Squares of differential operators for a quartic dispersion

(a) On the line, with p = −i d/dx, let H = p⁴ + x⁴ − (1/2)x². Enclose E₀, the infimum of ⟨H⟩.
(b) As in (a), with H = p⁴ + 2x⁴ − (1/2)x².

Bounds are rounded outwards (lower ones down, upper ones up). Gaps and percentages come from the rounded numbers as printed.

(a) H is real, so take ψ real. Products are reduced by parts: ∫fψψ′ = −½∫f′ψ², ∫fψ′ψ″ = −½∫f′ψ′² and ∫fψψ″ = ∫(½f″ψ² − fψ′²).

The squares
  ‖ψ″ + (3/8)ψ‖² = ⟨p⁴ − (3/4)p² + 9/64⟩
  ‖x²ψ − (5/8)ψ‖² = ⟨x⁴ − (5/4)x² + 25/64⟩
  (3/4)‖ψ′ + xψ‖² = ⟨(3/4)p² + (3/4)x² − 3/4⟩
add up to ⟨H − 7/32⟩, so E₀ ≥ 7/32 > 0.218.

Mixing xψ′ into the squares does better:
  ‖ψ″ + x²ψ + (7/5)xψ′ + (7/10)ψ‖² = ⟨p⁴ − (1/25)px²p − (14/5)p² + x⁴ − (14/5)x² + 151/100⟩
  (1/25)‖xψ′ + (1/2)ψ‖² = ⟨(1/25)px²p − 1/100⟩
  (14/5)‖ψ′ + (25/28)xψ‖² = ⟨(14/5)p² + (125/56)x² − 5/2⟩
  (19/280)‖xψ‖² = ⟨(19/280)x²⟩
These add up to ⟨H − 1⟩, so E₀ ≥ 1.

The state e^(−x²/2) has ⟨p⁴⟩ = 3/4, ⟨x⁴⟩ = 3/4 and ⟨x²⟩ = 1/2, so E₀ ≤ 3/4 + 3/4 − 1/4 = 5/4 = 1.25.

The state (1 + x²/3)e^(−2x²/3) has ⟨p⁴⟩ = 140/249, ⟨x⁴⟩ = 4833/5312 and ⟨x²⟩ = 381/664, so E₀ ≤ 140/249 + 4833/5312 − 381/1328 = 18887/15936 < 1.186.

So 1.000 ≤ E₀ ≤ 1.186, a gap of 16% of the height above the least value of H's Weyl symbol (1.20). Numerically (uncertified) E₀ ≈ 1.1367. On the same scale the lower bounds 0.218 and 1.000 miss it by 77% and 11%, and the upper bounds 1.250 and 1.186 by 9.4% and 4.1%.

(b) The squares
  ‖ψ″ + (1/2)ψ‖² = ⟨p⁴ − p² + 1/4⟩
  2‖x²ψ − (3/8)ψ‖² = ⟨2x⁴ − (3/2)x² + 9/32⟩
  ‖ψ′ + xψ‖² = ⟨p² + x² − 1⟩
add up to ⟨H − 15/32⟩, so E₀ ≥ 15/32 > 0.468.

Mixing xψ′ into the squares does better:
  ‖ψ″ + (7/5)x²ψ + (33/20)xψ′ + (4/5)ψ‖² = ⟨p⁴ − (31/400)px²p − (13/4)p² + (49/25)x⁴ − (469/100)x² + 53/25⟩
  (1/25)‖x²ψ + xψ′ − (1/2)ψ‖² = ⟨(1/25)px²p + (1/25)x⁴ − (4/25)x² + 3/100⟩
  (3/80)‖xψ′ + (4/3)ψ‖² = ⟨(3/80)px²p + 1/60⟩
  (13/4)‖ψ′ + (15/13)xψ‖² = ⟨(13/4)p² + (225/52)x² − 15/4⟩
  (3/130)‖xψ‖² = ⟨(3/130)x²⟩
These add up to ⟨H − 19/12⟩, so E₀ ≥ 19/12 > 1.583.

The state e^(−5x²/8) has ⟨p⁴⟩ = 75/64, ⟨x⁴⟩ = 12/25 and ⟨x²⟩ = 2/5, so E₀ ≤ 75/64 + 24/25 − 1/5 = 3091/1600 < 1.932.

The state (1 + x²/3)e^(−5x²/6) has ⟨p⁴⟩ = 1475/1476, ⟨x⁴⟩ = 423/820 and ⟨x²⟩ = 35/82, so E₀ ≤ 1475/1476 + 423/410 − 35/164 = 6707/3690 < 1.818.

So 1.583 ≤ E₀ ≤ 1.818, a gap of 13% of the height above the least value of H's Weyl symbol (1.79). Numerically (uncertified) E₀ ≈ 1.7589. On the same scale the lower bounds 0.468 and 1.583 miss it by 72% and 9.8%, and the upper bounds 1.932 and 1.818 by 9.7% and 3.3%.